A one-dimensional mixture of three Bose gases and one Fermi gas with contact repulsion

Spinless particles fill an infinite line, with ħ = 1, total density 1 and pair potentials λc δ(x − x′). We bound the ground-state energy per particle, E, at λ = 0.05, 0.1, 1 and 10.

Species | Density | Mass | c with A | c with B | c with C | c with D
A (boson) | 0.1 | 1 | 4 | 5 | 0 | 4
B (boson) | 0.3 | 2 | 5 | 4 | 1 | 1
C (boson) | 0.1 | 1 | 0 | 1 | 4 | 2
D (fermion) | 0.5 | 1.25 | 4 | 1 | 2 | –

Bounds on E and e(γ) are rounded outwards (lower ones down, upper ones up). Gaps come from the printed numbers.

A Lieb–Liniger gas of density n, inverse mass μ and coupling g has the energy density μn³e(γ)/2, with γ = g/(μn). Here e rises from γ at weak coupling to π²/3, and is enclosed from its integral equation, at the unrounded γ. The lowest state of any symmetry is bosonic, so this is a lower bound for any set of species that share μ and g. Split H into such pieces, where the μ's of those that hold a species add to at most its 1/mass, and the g's of those that hold a pair to at most its λc. The pieces' energies add to a lower bound. Like fermions never meet, so their coupling counts as ∞.

λ | Piece | n | μ | g | γ | e(γ) ≥ | Energy
0.05 | ABD | 0.9 | 0.018 | 0.05 | 3.09 | 1.374 | 0.00901
0.05 | AB | 0.4 | 0.32 | 0.1 | 0.781 | 0.5271 | 0.00540
0.05 | AD | 0.6 | 0.006 | 0.05 | 13.9 | 2.526 | 0.00164
0.05 | BC | 0.4 | 0.16 | 0.05 | 0.781 | 0.5271 | 0.00270
0.05 | CD | 0.6 | 0.012 | 0.1 | 13.9 | 2.526 | 0.00327
0.05 | C | 0.1 | 0.828 | 0.05 | 0.604 | 0.4280 | 0.00018
0.05 | D | 0.5 | 0.764 | ∞ | ∞ | 3.289 | 0.15705
So E ≥ 0.1792. Unused coupling: AB 0.1, AD 0.1.
0.1 | ABD | 0.9 | 0.036 | 0.1 | 3.09 | 1.374 | 0.0180
0.1 | AB | 0.4 | 0.31 | 0.2 | 1.61 | 0.9074 | 0.0090
0.1 | AD | 0.6 | 0.012 | 0.1 | 13.9 | 2.526 | 0.0033
0.1 | BC | 0.4 | 0.152 | 0.1 | 1.64 | 0.9198 | 0.0045
0.1 | CD | 0.6 | 0.024 | 0.2 | 13.9 | 2.526 | 0.0065
0.1 | C | 0.1 | 0.824 | 0.1 | 1.21 | 0.7394 | 0.0003
0.1 | D | 0.5 | 0.728 | ∞ | ∞ | 3.289 | 0.1496
So E ≥ 0.191. Unused coupling: AB 0.2, AD 0.2.
1 | ABD | 0.9 | 0.28 | 1 | 3.97 | 1.577 | 0.1609
1 | AD | 0.6 | 0.32 | 3 | 15.6 | 2.595 | 0.0897
1 | BC | 0.4 | 0.22 | 1 | 11.4 | 2.398 | 0.0169
1 | CD | 0.6 | 0.2 | 2 | 16.7 | 2.630 | 0.0568
1 | C | 0.1 | 0.58 | 1 | 17.2 | 2.649 | 0.0008
So E ≥ 0.325. Unused coupling: AB 4, BB 2.
10 | ABD | 0.9 | 0.5 | 10 | 22.2 | 2.773 | 0.5054
10 | AD | 0.6 | 0.18 | 28.7 | 266 | 3.240 | 0.0630
10 | CD | 0.6 | 0.119 | 20 | 280 | 3.243 | 0.0417
10 | A | 0.1 | 0.32 | 1.3 | 40.6 | 2.989 | 0.0005
10 | C | 0.1 | 0.881 | 20 | 227 | 3.232 | 0.0014
10 | D | 0.5 | 0.001 | ∞ | ∞ | 3.289 | 0.0002
So E ≥ 0.612. Unused coupling: AB 40, AD 1.3, BB 30, BC 10.

From above, a group of species shares one Lieb–Liniger wavefunction, with μ averaged over its particles and g over its pairs. Groups that overlap are independent, and add the mean field λc n n′ for each two of their species. Separate domains divide the line; n is then the density inside one, and its energy is weighted by its share.

λ | Group | Domain (share) | n | μ | g | γ | e(γ) ≤ | Energy
0.05 | AB | 1 (1) | 0.4 | 0.625 | 7/32 | 0.875 | 0.5765 | 0.01153
0.05 | C | 1 (1) | 0.1 | 1 | 0.2 | 2.00 | 1.051 | 0.00053
0.05 | D | 1 (1) | 0.5 | 0.8 | ∞ | ∞ | 3.290 | 0.16450
Mean field adds 0.02400, so E ≤ 0.2006.
0.1 | AB | 1 (1) | 0.4 | 0.625 | 7/16 | 1.75 | 0.9602 | 0.0192
0.1 | C | 1 (1) | 0.1 | 1 | 0.4 | 4.00 | 1.585 | 0.0008
0.1 | D | 1 (1) | 0.5 | 0.8 | ∞ | ∞ | 3.290 | 0.1645
Mean field adds 0.0480, so E ≤ 0.233.
1 | A | 1 (0.16) | 0.625 | 1 | 4 | 6.40 | 1.972 | 0.0385
1 | C | 1 (0.16) | 0.625 | 1 | 4 | 6.40 | 1.972 | 0.0385
1 | B | 2 (0.84) | 5/14 | 0.5 | 4 | 22.4 | 2.777 | 0.0266
1 | D | 2 (0.84) | 25/42 | 0.8 | ∞ | ∞ | 3.290 | 0.2331
Mean field adds 0.1786, so E ≤ 0.516.
10 | A | 1 (0.15) | 2/3 | 1 | 40 | 60.0 | 3.082 | 0.0685
10 | C | 1 (0.15) | 2/3 | 1 | 40 | 60.0 | 3.082 | 0.0685
10 | B | 2 (0.28) | 15/14 | 0.5 | 40 | 74.7 | 3.121 | 0.2687
10 | D | 3 (0.57) | 50/57 | 0.8 | ∞ | ∞ | 3.290 | 0.5063
So E ≤ 0.912.

Method | λ = 0.05 | λ = 0.1 | λ = 1 | λ = 10
E ≥, pieces of one species (0.03 s per λ) | 0.1708 | 0.174 | 0.186 | 0.189
E ≥, pieces of up to two species (0.09 s) | 0.1775 | 0.187 | 0.292 | 0.469
E ≥, pieces of up to three species (0.1 s) | 0.1792 | 0.191 | 0.325 | 0.612
E ≥, pieces of up to four species (0.1 s) | 0.1792 | 0.191 | 0.325 | 0.612
E ≤, all independent | 0.2024 | 0.238 | 0.817 | 6.490
E ≤, one group | 1.2338 | 1.234 | 1.234 | 1.234
E ≤, all apart | 0.3643 | 0.449 | 0.905 | 1.168
E ≤, best grouping | 0.2006 | 0.233 | 0.516 | 0.912
best gap/upper bound | 11% | 18% | 37% | 33%